Proving Temple's hypothesis for ¹Σ⁺, ³Σ⁺ and ³Π in two electrons on charges 3/2 and 3/4 at R = 2 bohr

Two electrons move in the continuum around fixed point charges: X(1) and X(2) are a distance R apart, where R = 2. In atomic units Ĥ = h₁ + h₂ + 1/r₁₂, with h = −∇²/2 − (3/2)/r_X(1) − (3/4)/r_X(2). Energies omit the Coulomb energy among the centres, (9/8)/2 = 0.5625. The point group is C∞v, of whose rotations about the z axis only multiples of 45° are used to sort the states. In each of the sectors ¹Σ⁺ (totally symmetric), ³Σ⁺ and ³Π (transforming like x), the levels are E₀ ≤ E₁ ≤ …, with each multiplet counted once. How much repulsion must a bound on E₁ keep for Temple's inequality to bound E₀?

Bounds are rounded outwards (lower ones and ρ down, upper ones up). Gaps and widths come from the printed numbers, and the gaps are rounded up.

For a normalized ψ of K symmetrized correlated Gaussians, λ = ⟨Ĥ⟩ is an upper bound and r = (Ĥ − λ)ψ is the residual. If λ < ρ ≤ E₁, then (Ĥ − E₀)(Ĥ − ρ) ≥ 0, which gives Temple's E₀ ≥ λ − ‖r‖²/(ρ − λ). Even with half its kinetic energy, h is certified to stay above −2.7. So with T the electrons' kinetic energy and any s > 0, Ĥ + c ≥ (T + s)/2 for c = 5.4 + s/2. Dividing the product by Ĥ + c discounts the residual's short wavelengths, and gives the weighted bound E₀ ≥ λ − μ(ρ + c)/(ρ − λ) for a certified μ ≥ 2⟨r|(T + s)⁻¹|r⟩. Both norms are rounded up far enough to cover the rounding of λ.

The states of h below −0.125 are counted by the eigenvalues above 1 of its Birman–Schwinger kernel. Expanding that in 1300 Sturmians, with a bound on the rest, shows that eigenvalue number 31 is at most 0.925, so there are only 30: 10×σ + 6×π + 3×δ + φ. Gaussian orbitals |i⟩ approximate those, and 7×σ + 3×π + δ more, marked °, allow for correlation. Bounds on their residuals prove h ≥ Σ eᵢ|i⟩⟨i| − 0.125(1 − P), where P projects on all 45. These are the main ones used below, with their radius about the centre of charge, their mean inverse distance from each kind of centre (which shows where they sit) and their e:

orbital | √⟨r²⟩ | ⟨1/r_X(1)⟩ | ⟨1/r_X(2)⟩ | e
1σ | 1.26 | 1.47 | 0.56 | −1.5164
2σ | 2.17 | 0.59 | 0.90 | −0.7811
1π | 2.87 | 0.45 | 0.39 | −0.5404
3σ | 3.81 | 0.42 | 0.28 | −0.4710
4σ | 5.5 | 0.25 | 0.31 | −0.3109
5σ | 4.6 | 0.28 | 0.30 | −0.3017
2π | 4.9 | 0.26 | 0.26 | −0.2868
3π | 6.6 | 0.22 | 0.20 | −0.2535
6σ | 7.8 | 0.20 | 0.16 | −0.2293
4π | 9.9 | 0.14 | 0.14 | −0.1604
5π | 8.3 | 0.14 | 0.14 | −0.1601
6π | 12 | 0.13 | 0.12 | −0.1465
13σ° | 7.3 | 0.37 | 0.31 | −0.0292
15σ° | 2.2 | 0.68 | 0.98 | 0.7203
17σ° | 1.9 | 2.53 | 0.51 | 1.0872

Without repulsion a configuration has its bare energy, the sum of its e. A state with an electron outside P is only known to lie above −1.5164 − 0.125 = −1.6414, a ceiling on every bound from these orbitals. Bazley's projection restores part of the repulsion: by Cauchy–Schwarz, 1/r₁₂ is at least the operator that is (Q r₁₂ Q)⁻¹ on a set Q of configurations and 0 elsewhere, so that replacement lowers every level. A bound is set either by an eigenvalue of the matrix inside Q or by something left outside. Q starts from the lowest two configurations. Each later step adds the lowest one outside if that holds the bound down, and otherwise the one that gains most at that step. The first few give a certificate: with their bare energies D on a diagonal and a rounded matrix M ≥ Q r₁₂ Q, completing squares in D + M⁻¹ − x leaves as many negative ones as there are eigenvalues below x. That is done with the exact M⁻¹ and shown rounded, without terms under 0.0005, and rounding M and x can leave it a little below the table's row for the same configurations. The conclusions use each table's last row, and not these short certificates. Each table also shows how far below λ the two bounds on E₀ fall with that ρ, rounded up.

¹Σ⁺ has 17·18/2 (σ⊗σ) + 9·10/2 (π⊗π) + 4·5/2 (δ⊗δ) + 1·2/2 (φ⊗φ) = 209 configurations. With K = 256 (19 s), λ = −2.25707065, ‖r‖² = 0.0188, s = 2, c = 6.4 and μ = 3.82×10⁻⁷.

added to Q | its bare energy | ρ set by | ρ | ρ − λ | Temple gap | weighted gap
nothing |  | 1σ 2σ | −2.298 | −0.04092935 | no bound | no bound
(1σ)² | −1.5164 − 1.5164 = −3.0328 | 1σ 2σ | −2.298 | −0.04092935 | no bound | no bound
1σ 2σ | −1.5164 − 0.7811 = −2.2975 | 1σ 3σ | −1.988 | 0.26907065 | 0.0699 | 0.00000627
1σ 3σ | −1.5164 − 0.4710 = −1.9874 | Q's matrix | −1.832 | 0.42507065 | 0.0443 | 0.00000411
1σ 15σ° | −1.5164 + 0.7203 = −0.7961 | 1σ 4σ | −1.828 | 0.42907065 | 0.0439 | 0.00000408
1σ 4σ | −1.5164 − 0.3109 = −1.8273 | Q's matrix | −1.828 | 0.42907065 | 0.0439 | 0.00000408
1σ 17σ° | −1.5164 + 1.0872 = −0.4292 | Q's matrix | −1.824 | 0.43307065 | 0.0435 | 0.00000404
all 209 |  | Q's matrix | −1.798 | 0.45907065 | 0.0410 | 0.00000383

In this order it takes two configurations to lift ρ above λ. For the first three, with x = −1.833:

rows of M | rows of M⁻¹, to four decimals | diagonal of D + M⁻¹ − x
1.479  −0.298  −0.378 | 0.7118  0.0865  0.0714 | −0.4880
−0.298  2.285  0.202 | 0.0865  0.4504  −0.0165 | −0.0141
−0.378  0.202  3.522 | 0.0714  −0.0165  0.2925 | 0.1381

The quadratic form is about −0.488(v₁ − 0.177v₂ − 0.146v₃)² + 0.149(v₃ − 0.026v₂)² + 0.0011v₂². Outside Q nothing is below 1σ 4σ at −1.8273, so E₁ ≥ −1.833, against the table's −1.832.

³Σ⁺ has 17·16/2 (σ⊗σ) + 9·8/2 (π⊗π) + 4·3/2 (δ⊗δ) = 178 configurations. With K = 256 (19 s), λ = −1.8950828, ‖r‖² = 0.0195, s = 2, c = 6.4 and μ = 8.84×10⁻⁷.

added to Q | its bare energy | ρ set by | ρ | ρ − λ | Temple gap | weighted gap
nothing |  | 1σ 3σ | −1.988 | −0.0929172 | no bound | no bound
1σ 2σ | −1.5164 − 0.7811 = −2.2975 | Q's matrix | −1.924 | −0.0289172 | no bound | no bound
1σ 3σ | −1.5164 − 0.4710 = −1.9874 | 1σ 4σ | −1.828 | 0.0670828 | 0.291 | 0.0000603
1σ 4σ | −1.5164 − 0.3109 = −1.8273 | 1σ 5σ | −1.819 | 0.0760828 | 0.257 | 0.0000533
1σ 5σ | −1.5164 − 0.3017 = −1.8181 | 1σ 6σ | −1.746 | 0.1490828 | 0.131 | 0.0000276
1σ 6σ | −1.5164 − 0.2293 = −1.7457 | Q's matrix | −1.713 | 0.1820828 | 0.108 | 0.0000228
1σ 13σ° | −1.5164 − 0.0292 = −1.5456 | Q's matrix | −1.712 | 0.1830828 | 0.107 | 0.0000227
all 178 |  | Q's matrix | −1.705 | 0.1900828 | 0.103 | 0.0000219

In this order it takes two configurations to lift ρ above λ. For the first three, with x = −1.711:

rows of M | rows of M⁻¹, to four decimals | diagonal of D + M⁻¹ − x
2.68  −0.14  −0.51 | 0.3805  0.0122  0.0351 | −0.2060
−0.14  3.61  0.26 | 0.0122  0.2784  −0.0122 | 0.0020
−0.51  0.26  5.43 | 0.0351  −0.0122  0.1880 | 0.0717

The quadratic form is about −0.206(v₁ − 0.059v₂ − 0.171v₃)² + 0.0777(v₃ − 0.130v₂)² + 0.0014v₂². Outside Q nothing is below 1σ 5σ at −1.8181, so E₁ ≥ −1.8181.

³Π has 17·9 (σ⊗π) + 9·4 (π⊗δ) + 4·1 (δ⊗φ) = 193 configurations. With K = 256 (21 s), λ = −1.713069, ‖r‖² = 0.0337, s = 2, c = 6.4 and μ = 5.96×10⁻⁶. This ψ also reaches ³Φ, which Bazley's bound puts above −1.6414.

added to Q | its bare energy | ρ set by | ρ | ρ − λ | Temple gap | weighted gap
nothing |  | 1σ 2π | −1.804 | −0.090931 | no bound | no bound
1σ 1π | −1.5164 − 0.5404 = −2.0568 | 1σ 3π | −1.770 | −0.056931 | no bound | no bound
1σ 2π | −1.5164 − 0.2868 = −1.8032 | Q's matrix | −1.724 | −0.010931 | no bound | no bound
1σ 3π | −1.5164 − 0.2535 = −1.7699 | 1σ 4π | −1.677 | 0.036069 | 0.935 | 0.000781
1σ 4π | −1.5164 − 0.1604 = −1.6768 | 1σ 5π | −1.677 | 0.036069 | 0.935 | 0.000781
1σ 5π | −1.5164 − 0.1601 = −1.6765 | 1σ 6π | −1.663 | 0.050069 | 0.674 | 0.000564
1σ 6π | −1.5164 − 0.1465 = −1.6629 | ceiling | −1.642 | 0.071069 | 0.475 | 0.000400

In this order it takes three configurations to lift ρ above λ. For the first three, with x = −1.592:

rows of M | rows of M⁻¹, to four decimals | diagonal of D + M⁻¹ − x
3.00  −0.24  −0.78 | 0.3456  0.0154  0.0424 | −0.1192
−0.24  4.78  0.22 | 0.0154  0.2102  −0.0055 | −0.0010
−0.78  0.22  6.28 | 0.0424  −0.0055  0.1647 | −0.0132

The quadratic form is about −0.119(v₁ − 0.129v₂ − 0.356v₃)² + 0.0019(v₃ + 0.013v₂)² + 0.0010v₂². Outside Q nothing is below 1σ 4π at −1.6768, so E₁ ≥ −1.6768.

Below, E₀ is enclosed by λ and the smallest gap. Separate Ritz calculations bound E₁ from above. The width of E₀'s enclosure is given relative to the ionization energy (the ion's ground energy, from a separate trial function, less this level's upper bound: −1.516 + 2.257 = 0.741 for ¹Σ⁺, −1.516 + 1.895 = 0.379 for ³Σ⁺, −1.516 + 1.713 = 0.197 for ³Π).

sector | leading configurations of E₀ → E₁ (uncertified) | E₀ | width | E₁ | E₁ − E₀
¹Σ⁺ | (1σ)² (87%) → 1σ 2σ (70%) | [−2.25707448, −2.25707065] | 0.00052% | [−1.798, −1.786] | [0.459, 0.472]
³Σ⁺ | 1σ 2σ (94%) → 1σ 3σ (80%) | [−1.8951047, −1.8950828] | 0.0058% | [−1.705, −1.702] | [0.190, 0.194]
³Π | 1σ 1π (79%) → not identified | [−1.713469, −1.713069] | 0.20% | [−1.642, −1.605] | [0.071, 0.109]

The second Ritz value of ψ's Gaussians, −1.784 in ¹Σ⁺ and −1.601 in ³Π, is above E₁ and would be a false ρ. The lowest triplet is ³Σ⁺, as the same methods give ³Π ≥ −1.713469 and at least −1.6414 in every other sector.